Raising a lower bound with dressed operators: one C–C π bond and one C–H σ bond of azete with its C1–H5 bond stretched to 2.80 Å

Azete (C₃H₃N, SMILES C1=CN=C1, with its heavy atoms numbered from the left), with its C1–H5 bond stretched from 1.07 to 2.80 Å. Bond lengths in Å: C1–C2 1.33. We keep 4 electrons in 4 localized RHF/6-31G* orbitals, and freeze the other 24. Filled in the mean field: 1 = σ(C1–H5), 2 = π(C1–C2). Empty: 3 = π*(C1–C2), 4 = σ*(C1–H5).

Let a_p and b_p remove an up and a down electron from orbital p, and E_pq = a_p†a_q + b_p†b_q. Then H = Σ h_pq E_pq + ½ Σ (pq|rs) (E_pq E_rs − δ_qr E_ps) is defined by these rounded integrals, with h_pq = h_qp and (pq|rs) = (qp|rs) = (rs|pq). Any others are set to zero. That can drop small repulsion integrals, apart from their mean field, which we add to h. With that and the rounding, this H is only a model of the active space. Energies are in millihartree.
h11 = −1300, h22 = −1443, h33 = −1143, h44 = −1221, h14 = −227, h23 = −132
(11|11) = 400, (11|22) = 277, (11|33) = 284, (11|44) = 406, (22|22) = 472, (22|33) = 475, (22|44) = 301, (33|33) = 505, (33|44) = 311, (44|44) = 433
(12|12) = 10, (13|13) = 15, (14|14) = 177, (23|23) = 141, (24|24) = 9, (34|34) = 13
(11|14) = 5, (11|23) = 68, (22|14) = 116, (22|23) = 6, (33|14) = 123, (33|23) = −5, (44|14) = 10, (44|23) = 72
(12|13) = 11, (12|24) = 9, (12|34) = 10, (13|24) = 9, (13|34) = 13, (14|23) = 46, (24|34) = 10

E₀ is the lowest energy of this finite-basis H for 4 electrons with total spin 0. ⟨H⟩ is linear in the moments γ_pq = ⟨E_pq⟩ and Γ(pq|rs) = ⟨E_pq E_rs⟩ − δ_qr γ_ps, the spin-free one- and two-electron reduced density matrices (RDMs). As H is real, we can take the state to be real, with γ_pq = γ_qp and Γ(pq|rs) = Γ(rs|pq) = Γ(qp|sr). Minimizing ⟨H⟩ over all values of the moments that meet a chosen set of necessary conditions is a semidefinite program, and gives a lower bound (the variational 2-RDM method, or bootstrap).

Our operators are the excitations E_pq, the triplet excitations M_pq = √6 b_p†a_q, the singlet pairs S_pq = b_q a_p + b_p a_q, the triplet pairs T_pq = √6 a_q a_p, the hole pairs S† and T†, and c_p = √2 a_p and c†. The square roots only clear fractions. Averaging a state over all directions of its spin leaves γ and Γ unchanged, so we always do so, for trial states too. Then γ and Γ determine the averages of our operators' products, through ⟨a_p†a_q⟩ = γ_pq/2, ⟨a_p†b_r†b_s a_q⟩ = [2Γ(pq|rs) + Γ(ps|rq)]/6 and ⟨a_p†a_r†a_s a_q⟩ = [Γ(pq|rs) − Γ(ps|rq)]/6, and the same with a and b exchanged.

The N-representability conditions that we impose are:
- Sum rules, two for the number of electrons and one for the total spin: Σ γ_pp = 4, Σ_r Γ(pq|rr) = 3γ_pq and Σ_r Γ(pr|rq) = 0.
- The square O†O has ⟨O†O⟩ ≥ 0 for every real combination O of the operators in a chosen basis, so that their moment matrix ⟨A†B⟩ is positive semidefinite. It has a block for each type of operator, and the constant 1 counts as type E. Complete blocks give the P (S, T), Q (S†, T†) and G (E, M) conditions.

For a cubic operator O, the three-body terms cancel in the anticommutator {O†, O} = O†O + OO†, which we take as its square. So ⟨{O†, O}⟩ ≥ 0 is one more condition on the same moments (Erdahl). Cubic operators in the basis get blocks of their own, with entries ⟨{A†, B}⟩. The blocks Ec and Ma hold the products E_pq c_r (spin 1/2) and M_pq a_r (spin 3/2), and if complete they give the T2 condition. Sc and Ta hold S_pq c_r (spin 1/2) and T_pq a_r (spin 3/2), and give T1. Not all are independent, as S_pq c_r + S_qr c_p + S_rp c_q = 0.

This H is small enough to diagonalize, so we do that first. To make a trial state, we take the main kets of the exact lowest state, and optimize and round their amplitudes. This trial state, which we don't normalize, gives an upper bound. In its kets, pq creates the singlet pair a_p†b_q† + a_q†b_p†, and pp creates a_p†b_p†.
ψ = 200|11 22⟩ − 93|22 44⟩ − 41|11 33⟩ + 20|33 44⟩ + 11|12 34⟩ − 2|22 33⟩ + |14 23⟩ + |23 44⟩
Its energy is U ≈ −3642.540, and its correlation energy, counted from its first ket, is 117. The orbitals hold 1.64, 1.91, 0.09 and 0.36 electrons. By the gap we mean U minus the lower bound, and by a gain or loss a rise or fall of the lower bound. We also use E₀ to judge our progress and decide when to stop.

We start with every linear and quadratic operator in the basis. The bound is then −3645.72.

The solver's cost grows with the size of the moment matrix, so here we add dressed operators: fixed combinations of up to 4 terms, each of which takes only one row. To find candidates, we take the matrix that each cubic block would have if it were complete, as 1 − θ times its value at the minimizer plus θ times its value in ψ. We search it for small submatrices with a negative eigenvalue, and round the lowest eigenvectors of the most promising. There are three ways to use each: imposing only its own square, adding it to the basis as one operator, so that it can mix with the others in its block, and adding each of its terms separately. Each way includes the one before. At each step we try each candidate as one operator, and keep the one that gains most. Afterwards we compare the three ways for the winner and a random sample of the others. Choices are made before rounding, and ties or very near ties are broken arbitrarily. Gains, losses and computed bounds follow from the rounded gaps, so a very small gain or loss shows as zero. Moments, matrix entries, weights and other diagnostics are each rounded from unrounded values, so they can disagree in the last digits, or show as zero when small. Numbers are computed in floating point unless they are called proved. Proved bounds are rounded outwards, and the windows between them come from the printed numbers, as do percentages. By the minimizer we mean the optimal moments, taken near their analytic centre if they aren't unique.

The dual solution is a certificate: it writes ⟨H⟩ as the bound plus nonnegative terms, such as weighted squares. A term's slack is its value in ψ, so the slacks add up to the gap and show where the bound, or ψ, falls short. In a tight certificate, an operator's square can therefore have a large weight only if the operator nearly annihilates ψ. A certificate's split into squares isn't unique, so squares that we quote in different places can come from different splits. If a square averages to −v at the minimizer, forcing it up to zero should raise the bound by about kv²/2, where k is its stiffness. A new operator often gains more than that, since it allows other squares too. One extra solve gives the stiffness of every square: 1/k = gᵀ(∇²Φ)⁻¹g, where g is the gradient of that average with respect to the independent moments, and Φ = −μ Σ log det is the interior-point solver's barrier, summed over the blocks and scalar inequalities, at the central path's point with μ = gap/200.

Step 1. The gap is 3.18. We try 12 candidates, and show 5.
Terms with most slack, taking at most one from each block: the square of E43 + 0.4 E12 − 0.37 E21 − 0.24 E34 + … with weight 16 has 1.0; the square of S12† + 0.14 S34† − 0.04 S24† − 0.03 S13† with weight 16 has 0.23; the square of T23 + 0.14 T14 with weight 15 has 0.21.
The minimizer has Γ(12|21) = −1.574 (−1.555 in ψ; coefficient 10 in ⟨H⟩, counting every term with this moment) and Γ(12|34) = −0.141 (−0.110 in ψ; coefficient 20 in ⟨H⟩). For A = S12c3 and B = S22c4,
⟨{A†, A}⟩ = 4 − 2γ11 − 2γ22 − 2γ33 + 2Γ(11|22) + Γ(11|33) + 2Γ(12|21) + Γ(22|33) = 0.000
⟨{A†, B}⟩ = 2Γ(12|34) = −0.28, ⟨{B†, B}⟩ = 8 − 8γ22 − 4γ44 + 4Γ(22|22) + 4Γ(22|44) = 1.57
So O = A + 0.2B has ⟨{O†, O}⟩ = −0.049, against 0.011 in ψ.
θ | O | ⟨{O†, O}⟩ | in ψ | k | kv²/2 | gain from its square | as one operator | as separate terms
0 | S12c4 + 0.2 S11c3 | −0.050 | 0.011 | 1700 | 2.1 | 1.12 | 1.12 | 1.20
0.7 | S34c1 − 0.5 S13c4 + 0.4 S44c2 + 0.1 S11c2 | −0.10 | 0.002 | 710 | 3.6 | 1.57 | 1.57 | 1.87
0.7 | S12c4 + 0.15 S11c3 | −0.049 | 0.0048 | 1800 | 2.2 | 1.15 | 1.15 | 1.20
0 | S34c1 + 0.2 S44c2 | −0.050 | 0.011 | 1900 | 2.4 | 1.35 | 1.35 | 1.69
0 | S12c3 + 0.2 S22c4 | −0.049 | 0.011 | 2100 | 2.5 | 1.14 | 1.14 | 1.25
We keep S34c1 − 0.5 S13c4 + 0.4 S44c2 + 0.1 S11c2. To see why S44c2 and S11c2 go together, note that S44c2|22 44⟩ = S11c2|11 22⟩. These kets have amplitudes −93 and 200 in ψ, so they cancel in S44c2 + 0.47 S11c2. Its square averages to 0.16 in ψ, against 1.6 for S44c2 alone.

Step 2. The gap is 1.612. We try 14 candidates, and show 6.
Slack in each block or other part of the certificate, leaving out any that rounds to zero: E 0.53, M 0.45, S 0.10, S† 0.41, T 0.03, T† 0.03, Sc 0.06.
The minimizer has Γ(44|44) = 0.365 (0.354 in ψ) and Γ(22|44) = 0.705 (0.685 in ψ). For A = M42a4 and B = M41a3,
⟨{A†, A}⟩ = 3γ44 − Γ(22|44) − 2Γ(24|42) − 3Γ(44|44) = 0.011
⟨{A†, B}⟩ = Γ(12|34) − Γ(14|32) = −0.166, ⟨{B†, B}⟩ = 3γ44 + Γ(11|33) − 2Γ(11|44) − Γ(13|31) − Γ(14|41) − 2Γ(33|44) − Γ(34|43) = 1.27
So O = A + 0.1B has ⟨{O†, O}⟩ = −0.010, against 0.0041 in ψ.
θ | O | ⟨{O†, O}⟩ | in ψ | k | kv²/2 | gain from its square | as one operator | as separate terms
0 | E12c3 + 0.2 E43c3 − 0.1 E21c3 | −0.023 | 0.014 | 580 | 0.15 | 0.125 | 0.125 | 0.186
0 | M11a3 + 0.9 M21a4 + 0.2 M12a4 | −0.051 | 0.010 | 260 | 0.34 | 0.217 | 0.217 | 0.333
0.7 | M22a4 − 0.8 M11a4 + 0.2 M21a3 + 0.05 M31a2 | −0.048 | 0.0002 | 210 | 0.24 | 0.367 | 0.367 | 0.384
0 | M11a3 + 0.1 M12a4 | −0.014 | 0.0041 | 1800 | 0.18 | 0.166 | 0.166 | 0.229
0 | M42a4 + 0.1 M41a3 | −0.010 | 0.0041 | 3100 | 0.16 | 0.119 | 0.119 | 0.182
0.7 | S12c3 − 0.7 S11c4 + 0.1 S22c4 − 0.04 S33c4 | −0.049 | 0.0001 | 220 | 0.26 | 0.231 | 0.231 | 0.440
We keep M22a4 − 0.8 M11a4 + 0.2 M21a3 + 0.05 M31a2. Note that (M22a4)†|12 34⟩ = (M21a3)†|22 44⟩ and (M22a4)†|14 23⟩ = −(M21a3)†|22 44⟩. In ψ, |12 34⟩, |14 23⟩ and |22 44⟩ have amplitudes 11, 1 and −93, so they cancel in the adjoint of M22a4 + 0.11 M21a3. Its square averages to 0.0037 in ψ, against 0.024 for M22a4 alone.

Step 3. The gap is 1.245. We try 12 candidates, and show 5.
Terms with most slack: the square of S34 + 0.12 S12 + 0.09 S13 + 0.03 S24 with weight 24 has 0.31; the square of E14 − 0.92 E11 − 0.89 E44 + 1.83 + … with weight 88 has 0.28; the square of S14† + 0.42 S11† + 0.37 S22† + 0.31 S23† + … with weight 28 has 0.13.
The minimizer has Γ(12|12) = 0.035 (0.003 in ψ; coefficient 10 in ⟨H⟩) and Γ(11|33) = 0.152 (0.140 in ψ). For A = E12c3, B = E43c3, C = E21c3 and D = E42c2,
⟨{A†, A}⟩ = 2γ11 − Γ(11|33) + 2Γ(12|21) + Γ(22|33) = 0.0345
⟨{A†, B}⟩ = Γ(12|34) = −0.111, ⟨{B†, B}⟩ = γ44 + Γ(33|33) − Γ(33|44) = 0.42
⟨{A†, C}⟩ = 2Γ(12|12) = 0.069, ⟨{B†, C}⟩ = Γ(12|43) = −0.01, ⟨{C†, C}⟩ = 2γ22 + Γ(11|33) + 2Γ(12|21) − Γ(22|33) = 0.87
⟨{A†, D}⟩ = −Γ(13|24) − Γ(14|23) = 0.187, ⟨{B†, D}⟩ = Γ(23|23) = −0.40, ⟨{C†, D}⟩ = 0, ⟨{D†, D}⟩ = γ44 + Γ(22|22) − Γ(22|44) = 1.56
So O = A + 0.2B − 0.1C − 0.07D has ⟨{O†, O}⟩ = −0.0051, against 0.0077 in ψ.
θ | O | ⟨{O†, O}⟩ | in ψ | k | kv²/2 | gain from its square | as one operator | as separate terms
0 | E12c3 + 0.2 E43c3 − 0.1 E21c3 − 0.07 E42c2 | −0.0051 | 0.0077 | 1600 | 0.021 | 0.020 | 0.020 | 0.041
0 | M21a4 + 0.1 M12a4 | −0.012 | 0.011 | 1200 | 0.086 | 0.062 | 0.062 | 0.158
0.7 | M33a4 + M42a3 + 0.05 M32a4 | −0.024 | 0.0010 | 350 | 0.10 | 0.041 | 0.047 | 0.079
0.7 | S22c3 − 0.03 S11c3 | −0.012 | 0.0013 | 2800 | 0.20 | 0.145 | 0.210 | 0.211
0 | S14c3 − 0.1 S44c2 | −0.0071 | 0.0036 | 3000 | 0.076 | 0.057 | 0.058 | 0.121
We keep S22c3 − 0.03 S11c3. Since S22c3 takes an electron from the nearly empty π*(C1–C2), and its adjoint puts an electron into the nearly full π(C1–C2), both nearly annihilate ψ, and its square averages to only 0.0006 there.

Step 4. The gap is 1.035. We try 15 candidates, and show 4.
The minimizer has Γ(33|44) = 0.029 (0.040 in ψ) and γ44 = 0.366 (0.362 in ψ). For A = S34c2, B = S33c1 and C = S22c1,
⟨{A†, A}⟩ = 4 − 2γ22 − 2γ33 − 2γ44 + Γ(22|33) + Γ(22|44) + 2Γ(33|44) + 2Γ(34|43) = 0.031
⟨{A†, B}⟩ = 2Γ(12|34) = −0.239, ⟨{B†, B}⟩ = 8 − 4γ11 − 8γ33 + 4Γ(11|33) + 4Γ(33|33) = 1.68
⟨{A†, C}⟩ = −2Γ(13|24) − 2Γ(14|23) = 0.40, ⟨{B†, C}⟩ = 4Γ(23|23) = −1.58, ⟨{C†, C}⟩ = 8 − 4γ11 − 8γ22 + 4Γ(11|22) + 4Γ(22|22) = 6.25
So O = A + 0.1B − 0.04C has ⟨{O†, O}⟩ = −0.0094, against 0.00046 in ψ.
θ | O | ⟨{O†, O}⟩ | in ψ | k | kv²/2 | gain from its square | as one operator | as separate terms
0.7 | E24c1 + 0.6 E21c4 + 0.01 E14c2 | −0.0018 | 0.00024 | 9200 | 0.015 | 0.015 | 0.015 | 0.031
0 | M12a3 + 0.4 M11a4 | −0.0087 | 0.0029 | 370 | 0.014 | 0.011 | 0.015 | 0.021
0.7 | M41a4 − 0.8 M31a3 − 0.2 M32a4 − 0.06 M23a4 | −0.023 | 0.0003 | 410 | 0.11 | 0.105 | 0.168 | 0.256
0 | S34c2 + 0.1 S33c1 − 0.04 S22c1 | −0.0094 | 0.00046 | 2400 | 0.11 | 0.105 | 0.105 | 0.109
We keep M41a4 − 0.8 M31a3 − 0.2 M32a4 − 0.06 M23a4. Note that M41a4|12 34⟩ = −M32a4|22 44⟩. These kets have amplitudes 11 and −93 in ψ, so they cancel in M41a4 − 0.12 M32a4. Its square averages to 0.0043 in ψ, against 0.028 for M41a4 alone.

Step 5. The gap is 0.867. We try 13 candidates, and show 5.
Slack by part: E 0.45, M 0.07, S 0.22, S† 0.08, Ma 0.01, Sc 0.04.
Terms with most slack: the square of E14 − 0.57 E11 − 0.55 E44 + 1.12 + … with weight 101 has 0.28; the square of S34 + 0.15 S12 + 0.11 S13 + 0.04 S24 with weight 12 has 0.17; the square of S14† + 0.8 S11† + 0.77 S23† + 0.38 S44† + … with weight 12 has 0.07.
The minimizer has γ33 = 0.095 (0.090 in ψ) and γ44 = 0.367 (0.362 in ψ). For A = S14c3 and B = S13c4,
⟨{A†, A}⟩ = 4 − 2γ11 − 2γ33 − 2γ44 + Γ(11|33) + 2Γ(11|44) + 2Γ(14|41) + Γ(33|44) = 0.005
⟨{A†, B}⟩ = −2 + γ11 + γ33 + γ44 − Γ(11|33) − Γ(11|44) − Γ(13|31) − Γ(14|41) + Γ(34|43) = 0.0148, ⟨{B†, B}⟩ = 4 − 2γ11 − 2γ33 − 2γ44 + 2Γ(11|33) + Γ(11|44) + 2Γ(13|31) + Γ(33|44) = 0.016
So O = A − 0.7B has ⟨{O†, O}⟩ = −0.0079, against 0.00003 in ψ.
θ | O | ⟨{O†, O}⟩ | in ψ | k | kv²/2 | gain from its square | as one operator | as separate terms
0.7 | M21a4 + 0.7 M22a3 − 0.1 M12a4 | −0.024 | 0.0006 | 78 | 0.022 | 0.017 | 0.017 | 0.028
0 | S22c3 + 0.9 S12c4 + 0.1 S11c3 | −0.035 | 0.0018 | 47 | 0.029 | 0.019 | 0.023 | 0.037
0.7 | S11c4 + 0.6 S12c3 − 0.5 S13c2 + 0.1 S22c4 | −0.033 | 0.0016 | 33 | 0.018 | 0.015 | 0.015 | 0.050
0 | S14c3 − 0.7 S13c4 | −0.0079 | 0.00003 | 2800 | 0.087 | 0.079 | 0.114 | 0.115
0 | S13c4 + 0.6 S34c1 | −0.0026 | 0.00003 | 23000 | 0.078 | 0.079 | 0.115 | 0.115
We keep S13c4 + 0.6 S34c1.

Step 6. The gap is 0.752. We try 13 candidates, and show 6.
The minimizer has γ44 = 0.366 (0.362 in ψ) and Γ(12|43) = −0.012 (−0.002 in ψ; coefficient 20 in ⟨H⟩). For A = S44c1 and B = S34c2,
⟨{A†, A}⟩ = 8 − 4γ11 − 8γ44 + 4Γ(11|44) + 4Γ(44|44) = 0.001
⟨{A†, B}⟩ = 2Γ(12|43) = −0.023, ⟨{B†, B}⟩ = 4 − 2γ22 − 2γ33 − 2γ44 + Γ(22|33) + Γ(22|44) + 2Γ(33|44) + 2Γ(34|43) = 0.045
So O = A + 0.4B has ⟨{O†, O}⟩ = −0.010, against 0.0035 in ψ.
θ | O | ⟨{O†, O}⟩ | in ψ | k | kv²/2 | gain from its square | as one operator | as separate terms
0 | E12c3 + 0.2 E43c3 + 0.1 E34c3 − 0.08 E42c2 | −0.0021 | 0.0017 | 3200 | 0.007 | 0.009 | 0.009 | 0.010
0 | S11c4 + S12c3 + 0.5 S23c4 + 0.1 S22c4 | −0.034 | 0.0047 | 45 | 0.026 | 0.016 | 0.016 | 0.031
0 | S44c1 + 0.4 S34c2 | −0.010 | 0.0035 | 310 | 0.016 | 0.012 | 0.012 | 0.015
0.7 | S11c4 + S12c3 + 0.1 S22c4 − 0.02 S33c4 | −0.028 | 0.0002 | 47 | 0.018 | 0.013 | 0.013 | 0.017
0 | S11c4 − 0.7 S23c1 | −0.0050 | 0.0018 | 3800 | 0.048 | 0.034 | 0.034 | 0.035
0 | S33c2 − 0.7 S14c3 | −0.0054 | 0.0018 | 3100 | 0.045 | 0.036 | 0.095 | 0.100
We keep S33c2 − 0.7 S14c3. Since S33c2 takes an electron from the nearly empty π*(C1–C2), and its adjoint puts an electron into the nearly full π(C1–C2), both nearly annihilate ψ, and its square averages to only 0.0006 there.

Step 7. The gap is 0.657. We try 10 candidates, and show 4.
The minimizer has Γ(13|31) = −0.079 (−0.069 in ψ; coefficient 15 in ⟨H⟩) and Γ(11|33) = 0.162 (0.140 in ψ). For A = E13c2, B = E12c3, C = E12c2 and D = E32c1,
⟨{A†, A}⟩ = 2γ11 − Γ(11|22) + 2Γ(13|31) + Γ(22|33) = 0.01344
⟨{A†, B}⟩ = −γ11 − Γ(12|21) − Γ(13|31) + Γ(23|32) = −0.02210, ⟨{B†, B}⟩ = 2γ11 − Γ(11|33) + 2Γ(12|21) + Γ(22|33) = 0.0384
⟨{A†, C}⟩ = Γ(12|31) + Γ(22|23) = −0.0096, ⟨{B†, C}⟩ = −Γ(11|23) − Γ(12|31) + Γ(22|23) = −0.0109, ⟨{C†, C}⟩ = γ11 − Γ(11|22) + Γ(22|22) = 0.43
⟨{A†, D}⟩ = −Γ(13|13) = 0.0295, ⟨{B†, D}⟩ = −Γ(13|13) = 0.030, ⟨{C†, D}⟩ = −2Γ(12|13) = 0.00, ⟨{D†, D}⟩ = 2γ33 + Γ(11|22) − Γ(11|33) + 2Γ(23|32) = 3.12
So O = A + 0.6B + 0.04C − 0.02D has ⟨{O†, O}⟩ = −0.00051, against 0.00081 in ψ.
θ | O | ⟨{O†, O}⟩ | in ψ | k | kv²/2 | gain from its square | as one operator | as separate terms
0 | E13c2 + 0.6 E12c3 + 0.04 E12c2 − 0.02 E32c1 | −0.00051 | 0.00081 | 18000 | 0.002 | 0.002 | 0.002 | 0.003
0 | M31a3 + M33a4 + 0.1 M32a4 + 0.04 M23a4 | −0.017 | 0.0012 | 240 | 0.035 | 0.041 | 0.048 | 0.112
0.7 | M31a3 + 0.9 M33a4 + 0.1 M32a4 + 0.03 M23a4 | −0.015 | 0.0006 | 300 | 0.034 | 0.039 | 0.046 | 0.112
0 | S23c1 − 0.9 S34c2 − 0.7 S13c2 − 0.2 S33c1 | −0.019 | 0.010 | 77 | 0.014 | 0.015 | 0.015 | 0.036
We keep M31a3 + M33a4 + 0.1 M32a4 + 0.04 M23a4. Note that (M31a3)†|12 34⟩ = −(M23a4)†|11 22⟩ and (M31a3)†|14 23⟩ = (M23a4)†|11 22⟩. In ψ, |12 34⟩, |14 23⟩ and |11 22⟩ have amplitudes 11, 1 and 200, so they cancel in the adjoint of M31a3 + 0.05 M23a4. Its square averages to 0.010 in ψ, against 0.024 for M31a3 alone.

Step 8. The gap is 0.609. We try 10 candidates, and show 4.
The minimizer has Γ(11|22) = 3.104 (3.135 in ψ) and Γ(14|22) = 0.027 (0.000 in ψ; coefficient 232 in ⟨H⟩). For A = S14c2, B = S24c1, C = S44c2 and D = S11c2,
⟨{A†, A}⟩ = 4 − 2γ11 − 2γ22 − 2γ44 + Γ(11|22) + 2Γ(11|44) + 2Γ(14|41) + Γ(22|44) = 0.0060
⟨{A†, B}⟩ = −2 + γ11 + γ22 + γ44 − Γ(11|44) + Γ(12|21) − Γ(14|41) − Γ(22|44) − Γ(24|42) = 0.0077, ⟨{B†, B}⟩ = 4 − 2γ11 − 2γ22 − 2γ44 + Γ(11|22) + Γ(11|44) + 2Γ(22|44) + 2Γ(24|42) = 0.011
⟨{A†, C}⟩ = −4γ14 + 2Γ(14|22) + 4Γ(14|44) = −0.014, ⟨{B†, C}⟩ = 2γ14 + 2Γ(12|24) − 2Γ(14|44) = 0.002, ⟨{C†, C}⟩ = 8 − 4γ22 − 8γ44 + 4Γ(22|44) + 4Γ(44|44) = 1.72
⟨{A†, D}⟩ = −4γ14 + 4Γ(11|14) + 2Γ(14|22) = 0.087, ⟨{B†, D}⟩ = 2γ14 − 2Γ(11|14) − 2Γ(12|24) − 2Γ(14|22) = −0.038, ⟨{C†, D}⟩ = 4Γ(14|14) = −3.05, ⟨{D†, D}⟩ = 8 − 8γ11 − 4γ22 + 4Γ(11|11) + 4Γ(11|22) = 6.21
So O = A − 0.7B − 0.2C − 0.1D has ⟨{O†, O}⟩ = −0.0071, against 0.0064 in ψ.
θ | O | ⟨{O†, O}⟩ | in ψ | k | kv²/2 | gain from its square | as one operator | as separate terms
0 | E13c2 + 0.6 E12c3 − 0.2 E43c2 − 0.01 E32c1 | −0.0010 | 0.0011 | 38000 | 0.019 | 0.018 | 0.018 | 0.026
0 | M43a4 − 0.5 M42a4 − 0.2 M41a3 − 0.1 M13a4 | −0.0057 | 0.0052 | 3100 | 0.050 | 0.041 | 0.041 | 0.069
0 | S14c2 − 0.7 S24c1 − 0.2 S44c2 − 0.1 S11c2 | −0.0071 | 0.0064 | 900 | 0.023 | 0.018 | 0.045 | 0.124
0.7 | S14c2 − 0.7 S24c1 − 0.07 S44c2 − 0.04 S11c2 | −0.0049 | 0.0010 | 5400 | 0.065 | 0.052 | 0.069 | 0.124
We keep S14c2 − 0.7 S24c1 − 0.07 S44c2 − 0.04 S11c2.

Step 9. The gap is 0.540. We try 13 candidates, and show 5.
The minimizer has Γ(22|44) = 0.718 (0.685 in ψ) and Γ(12|21) = −1.540 (−1.555 in ψ; coefficient 10 in ⟨H⟩). For A = M21a4, B = M11a2, C = M12a4 and D = M41a2,
⟨{A†, A}⟩ = 3γ22 − 2Γ(11|22) + Γ(11|44) − Γ(12|21) − Γ(14|41) − 2Γ(22|44) − Γ(24|42) = −0.0002
⟨{A†, B}⟩ = −3Γ(12|42) = −0.0008, ⟨{B†, B}⟩ = 3γ11 − 3Γ(11|11) − Γ(11|22) − 2Γ(12|21) = 0.0004
⟨{A†, C}⟩ = −3Γ(12|12) = −0.012, ⟨{B†, C}⟩ = 3Γ(11|14) + Γ(12|24) − Γ(14|22) = 0.031, ⟨{C†, C}⟩ = 3γ11 − 2Γ(11|22) − 2Γ(11|44) − Γ(12|21) − Γ(14|41) + Γ(22|44) − Γ(24|42) = 1.30
⟨{A†, D}⟩ = −3Γ(24|24) = −0.004, ⟨{B†, D}⟩ = 3γ14 − 3Γ(11|14) − Γ(12|24) − 2Γ(14|22) = −0.074, ⟨{C†, D}⟩ = 3Γ(14|14) = −2.29, ⟨{D†, D}⟩ = 3γ44 + Γ(11|22) − 2Γ(11|44) − Γ(12|21) − Γ(14|41) − 2Γ(22|44) − Γ(24|42) = 4.65
So O = A + 0.8B + 0.1C + 0.07D has ⟨{O†, O}⟩ = −0.0038, against 0.0028 in ψ.
θ | O | ⟨{O†, O}⟩ | in ψ | k | kv²/2 | gain from its square | as one operator | as separate terms
0 | M21a4 + 0.8 M11a2 + 0.1 M12a4 + 0.07 M41a2 | −0.0038 | 0.0028 | 2300 | 0.017 | 0.020 | 0.020 | 0.045
0.7 | M42a3 − 0.4 M12a3 + 0.2 M31a3 + 0.05 M32a4 | −0.0022 | 0.00013 | 16000 | 0.039 | 0.052 | 0.064 | 0.133
0 | S22c3 − 0.8 S14c2 − 0.5 S14c3 − 0.03 S44c3 | −0.0051 | 0.0026 | 2100 | 0.027 | 0.029 | 0.077 | 0.110
0 | S44c1 + 0.5 S11c4 − 0.03 S33c1 | −0.0025 | 0.00049 | 19000 | 0.059 | 0.061 | 0.061 | 0.062
0 | S11c4 + 0.5 S44c1 + 0.02 S33c4 | −0.0025 | 0.00081 | 9500 | 0.030 | 0.030 | 0.030 | 0.040
We keep S22c3 − 0.8 S14c2 − 0.5 S14c3 − 0.03 S44c3. Note that (S14c2)†|12 34⟩ = −0.5 (S44c3)†|11 22⟩ and (S14c2)†|14 23⟩ = (S44c3)†|11 22⟩. In ψ, |12 34⟩, |14 23⟩ and |11 22⟩ have amplitudes 11, 1 and 200, so they cancel in the adjoint of S14c2 + 0.022 S44c3. Its square averages to 0.0026 in ψ, against 0.0063 for S14c2 alone.

Step 10. The gap is 0.463. We try 13 candidates, and show 5.
The minimizer has γ44 = 0.3655 (0.3624 in ψ). For A = S44c1, B = S11c4 and C = S33c1,
⟨{A†, A}⟩ = 8 − 4γ11 − 8γ44 + 4Γ(11|44) + 4Γ(44|44) = 0.0006
⟨{A†, B}⟩ = 4γ14 − 4Γ(11|14) − 4Γ(14|44) = −0.0018, ⟨{B†, B}⟩ = 8 − 8γ11 − 4γ44 + 4Γ(11|11) + 4Γ(11|44) = 0.0003
⟨{A†, C}⟩ = 4Γ(34|34) = 0.044, ⟨{B†, C}⟩ = −4Γ(13|43) = 0.000, ⟨{C†, C}⟩ = 8 − 4γ11 − 8γ33 + 4Γ(11|33) + 4Γ(33|33) = 1.73
So O = A + 0.8B − 0.03C has ⟨{O†, O}⟩ = −0.0032, against 0.00073 in ψ.
θ | O | ⟨{O†, O}⟩ | in ψ | k | kv²/2 | gain from its square | as one operator | as separate terms
0 | E24c1 + 0.6 E21c4 + 0.05 E14c2 + 0.02 E41c2 | −0.000089 | 0.00012 | 68000 | <0.001 | 0.000 | 0.000 | 0.000
0.7 | M12a3 − 0.8 M42a3 − 0.02 M32a4 + 0.01 M31a2 | −0.0031 | 0.00009 | 14000 | 0.067 | 0.049 | 0.057 | 0.094
0 | M42a3 − 0.8 M12a3 + 0.03 M32a4 | −0.0024 | 0.00055 | 15000 | 0.043 | 0.035 | 0.047 | 0.082
0.7 | S11c4 + 0.8 S44c1 − 0.02 S33c1 + 0.01 S33c4 | −0.0041 | 0.00012 | 7800 | 0.066 | 0.049 | 0.049 | 0.049
0 | S44c1 + 0.8 S11c4 − 0.03 S33c1 | −0.0032 | 0.00073 | 8300 | 0.042 | 0.035 | 0.035 | 0.038
We keep M12a3 − 0.8 M42a3 − 0.02 M32a4 + 0.01 M31a2.

Step 11. The gap is 0.406. We try 9 candidates, and show 5.
The minimizer has Γ(22|44) = 0.713 (0.685 in ψ). For A = M22a4, B = M21a3, C = M41a4 and D = M31a2,
⟨{A†, A}⟩ = 3γ22 − 3Γ(22|22) − Γ(22|44) − 2Γ(24|42) = 0.02152
⟨{A†, B}⟩ = Γ(12|34) − Γ(14|32) = −0.1538, ⟨{B†, B}⟩ = 3γ22 − 2Γ(11|22) + Γ(11|33) − Γ(12|21) − Γ(13|31) − 2Γ(22|33) − Γ(23|32) = 1.291
⟨{A†, C}⟩ = −2Γ(12|24) − Γ(14|22) = 0.0035, ⟨{B†, C}⟩ = −Γ(23|44) − 2Γ(24|43) = 0.000, ⟨{C†, C}⟩ = 3γ44 − Γ(11|44) − 2Γ(14|41) − 3Γ(44|44) = 0.026
⟨{A†, D}⟩ = Γ(13|24) + 2Γ(14|23) = −0.2536, ⟨{B†, D}⟩ = −3Γ(23|23) = 1.187, ⟨{C†, D}⟩ = −Γ(23|44) − 2Γ(24|43) = 0.000, ⟨{D†, D}⟩ = 3γ33 + Γ(11|22) − 2Γ(11|33) − Γ(12|21) − Γ(13|31) − 2Γ(22|33) − Γ(23|32) = 4.66
So O = A + 0.1B − 0.1C + 0.03D has ⟨{O†, O}⟩ = −0.00067, against 0.00015 in ψ.
θ | O | ⟨{O†, O}⟩ | in ψ | k | kv²/2 | gain from its square | as one operator | as separate terms
0 | M22a4 + 0.1 M21a3 − 0.1 M41a4 + 0.03 M31a2 | −0.00067 | 0.00015 | 120000 | 0.027 | 0.019 | 0.024 | 0.046
0.7 | M31a3 + 0.1 M32a4 + 0.07 M11a4 + 0.03 M23a4 | −0.00062 | 0.000078 | 60000 | 0.012 | 0.012 | 0.015 | 0.044
0.7 | S34c2 + 0.1 S33c1 − 0.031 S22c1 − 0.006 S22c4 | −0.00058 | 0.000069 | 25000 | 0.004 | 0.006 | 0.006 | 0.008
0 | S12c3 + 0.1 S22c4 + 0.1 S24c3 − 0.03 S33c4 | −0.00052 | 0.00013 | 69000 | 0.009 | 0.011 | 0.011 | 0.019
0 | S12c3 + 0.1 S22c4 − 0.033 S33c4 | −0.00033 | 0.000091 | 150000 | 0.008 | 0.009 | 0.009 | 0.009
We keep M22a4 + 0.1 M21a3 − 0.1 M41a4 + 0.03 M31a2.

With 11 dressed operators, the bound is −3642.922 and the gap is 0.382. We stop here to keep the program small. The operators' squares alone would leave a gap of 0.646, and their separate terms (22 operators) would leave 0.340.
For comparison, a greedy search with up to 11 plain operators picks these, with the gap after each: S34c1 and S44c2 → 1.491; S11c2 → 1.378; M31a3 and M42a3 → 1.221; M23a4, M32a4, M33a4 and M41a4 → 0.801; M12a3 → 0.681; S13c4 → 0.601.

Completing every cubic block would leave a gap of 0.125.

The sum-of-squares certificate for the conditions that we chose, rounded to rational numbers and verified in exact arithmetic, proves E₀ ≥ −3642.922. These are some of its main squares:
weight | operator | slack
146 | E23 + 0.32 E14 + 0.22 E32 − 0.33 + … | 0.104
78 | S33 + 0.21 S22 + 0.05 S44 + 0.04 S14 + … | 0.009
50 | S11† + 0.47 S44† − 0.12 S14† + 0.06 S22† + … | 0.016
33 | S44 + 0.47 S11 + … | 0.011
10 | S22† + 0.21 S33† − 0.05 S23† + 0.03 S14† + … | 0.003
4.6 | M23 + 0.41 M44 + 0.41 M33 + 0.37 M14 + … | 0.017

With the trial state, we have proved −3642.922 ≤ E₀ ≤ −3642.539, a window of 0.383, or 0.33% of ψ's correlation energy. Our earlier diagonalization gave E₀ ≈ −3642.594, so the lower bound is off by 0.328 and the upper by 0.055.